The head of the 2 ← 0 band of ⁴⁰Ca⁷⁸Se

For the ¹Σ⁺ state of ⁴⁰Ca⁷⁸Se, let ρ = r/(2.513 Å) > 0 be the scaled bond length and z = 1 − 1/ρ. At rotational quantum number J, in cm⁻¹,

H_J = 0.1011(−d²/dρ² + J(J + 1)/ρ²) + V, V = 270800z² − 354000z³ − 513000z⁴ + 1863000z⁵ + 19000000z⁶.

The constant B = 0.1011 belongs to the reduced mass 26.415 u. V was fitted to CCSD(T)/def2-TZVPP energies from 2.22 to 2.80 Å (rms error 2 cm⁻¹ about its unrounded minimum) and made to keep a single well outside that range; the rounded numbers define H_J.

Its eigenvalues are E(v, J), v = 0, 1, …. The R branch has lines R(J) = E(2, J + 1) − E(0, J). Find a J at which they stop rising and turn back, and prove it. All claims are about this model, not about experiment.

Bounds, including derived ones, are rounded outwards (lower ones down, upper ones up). Widths come from the rounded bounds, not all of which are printed.

An uncertified grid solution has rotational constants B₀ = 0.1008865 and B₂ = 0.1000331. With m = J + 1 the lines are then near 654.24 + 0.2009196m − 0.0008534m², highest at J ≈ 116.7. The centrifugal term −4Dm³, with D = 0.1011²/270800 = 3.77×10⁻⁸, moves this to 113.3, and the grid's own lines peak at J = 112. A proof needs opposite signs for

R(112) − R(111) = E(2, 113) − E(2, 112) − E(0, 112) + E(0, 111),
R(113) − R(112) = E(2, 114) − E(2, 113) − E(0, 113) + E(0, 112).

Upper bounds alone decide neither. Sharp lower bounds up to v = 2 need a rough one on v = 3. Sturm's theorem gives V ≥ 222700(z − 0.0008)² − 1 on z < 1. This Kratzer potential has the exact levels 222700·0.9992²·(1 − g/n²) − 1, with g = 222700/0.1011 = 2202769.54 and n = v + ½ + √(g + (J + ½)²). Hence E(3, 111) ≥ 2283 (n = 1491.855396), E(3, 112) ≥ 2305.2 (n = 1491.930645), E(3, 113) ≥ 2327.6 (n = 1492.006562) and E(3, 114) ≥ 2350.2 (n = 1492.083147).

At J = 113, the 3 functions ρ^(1613.8 + k) exp(−1600ρ), k = 0, 1, 2, have Ritz values θ = 1458.440, 1781.326, 2101.810, rounded up. The residuals (H − θᵢ)φᵢ of the Ritz vectors have the Gram matrix

G ≈ [22.07, −3.779, −1.728; −3.779, 87.01, −12.98; −1.728, −12.98, 209.0].

The distances to 2327.6 are d = 869.2, 546.3, 225.8. Lehmann's lower bounds are the eigenvalues of the matrix form of Temple's formula,

θᵢδᵢⱼ − Gᵢⱼ/√(dᵢdⱼ) ≈ [1458.414, 0.005, 0.004; 0.005, 1781.166, 0.037; 0.004, 0.037, 2100.883],

namely E(0, 113) ≥ 1458.414, E(1, 113) ≥ 1781.165 and E(2, 113) ≥ 2100.883.

The table's first two rows take their upper bounds from ρ^1613.8 to ρ^1615.8, times exp(−1600ρ), and each later row adds one power at either end. Widths of enclosures are relative to 2B = 0.2022, the spacing of lines near the band's origin. Bounds that are not printed are kept to 7 decimals. Lehmann's times leave out optimizing the Kratzer potential and the exponents.

lower bounds | width of E(0, 113) | width of E(2, 113) | R(112) − R(111) | R(113) − R(112) | time
Kratzer | 9030% | 34300% | [−88, 88] | [−88, 88] | 200 ms
Lehmann, 3 functions | 13% | 458% | [−1.0, 1.0] | [−1.0, 1.0] | 20 ms
Lehmann, 5 functions | 0.0060% | 453% | [−1.0, 1.0] | [−1.0, 1.0] | 20 ms
Lehmann, 7 functions | 9.9×10⁻⁵% | 0.48% | [−0.0005, 0.0016] | [−0.0023, −0.0003] | 30 ms
Lehmann, 9 functions | 4.9×10⁻⁵% | 0.014% | [0.000540, 0.000594] | [−0.001339, −0.001280] | 40 ms
Lehmann, 11 functions | 4.9×10⁻⁵% | 0.00015% | [0.0005677, 0.0005685] | [−0.0013093, −0.0013085] | 40 ms

Both signs are first decided with 9 functions. The last row gives

J | E(0, J) | E(2, J + 1) | R(J)
111 | [1413.4506059, 1413.4506060] | [2079.2038647, 2079.2038650] | [665.7532587, 665.7532591]
112 | [1435.8358185, 1435.8358186] | [2101.5896454, 2101.5896457] | [665.7538268, 665.7538272]
113 | [1458.4170284, 1458.4170285] | [2124.1695464, 2124.1695467] | [665.7525179, 665.7525183]

So the R branch of ⁴⁰Ca⁷⁸Se turns back at J = 112, about 11.5 cm⁻¹ above the band's origin. The rigid estimate 116.7 is 5 lines too late, and the corrected one, 113.3, is 1 line too late.

Gaps and ratios use the printed bounds unless stated. Intermediate decimals and uncertified values are each rounded from full precision, but the formula for the lines and both estimates of J use the printed constants.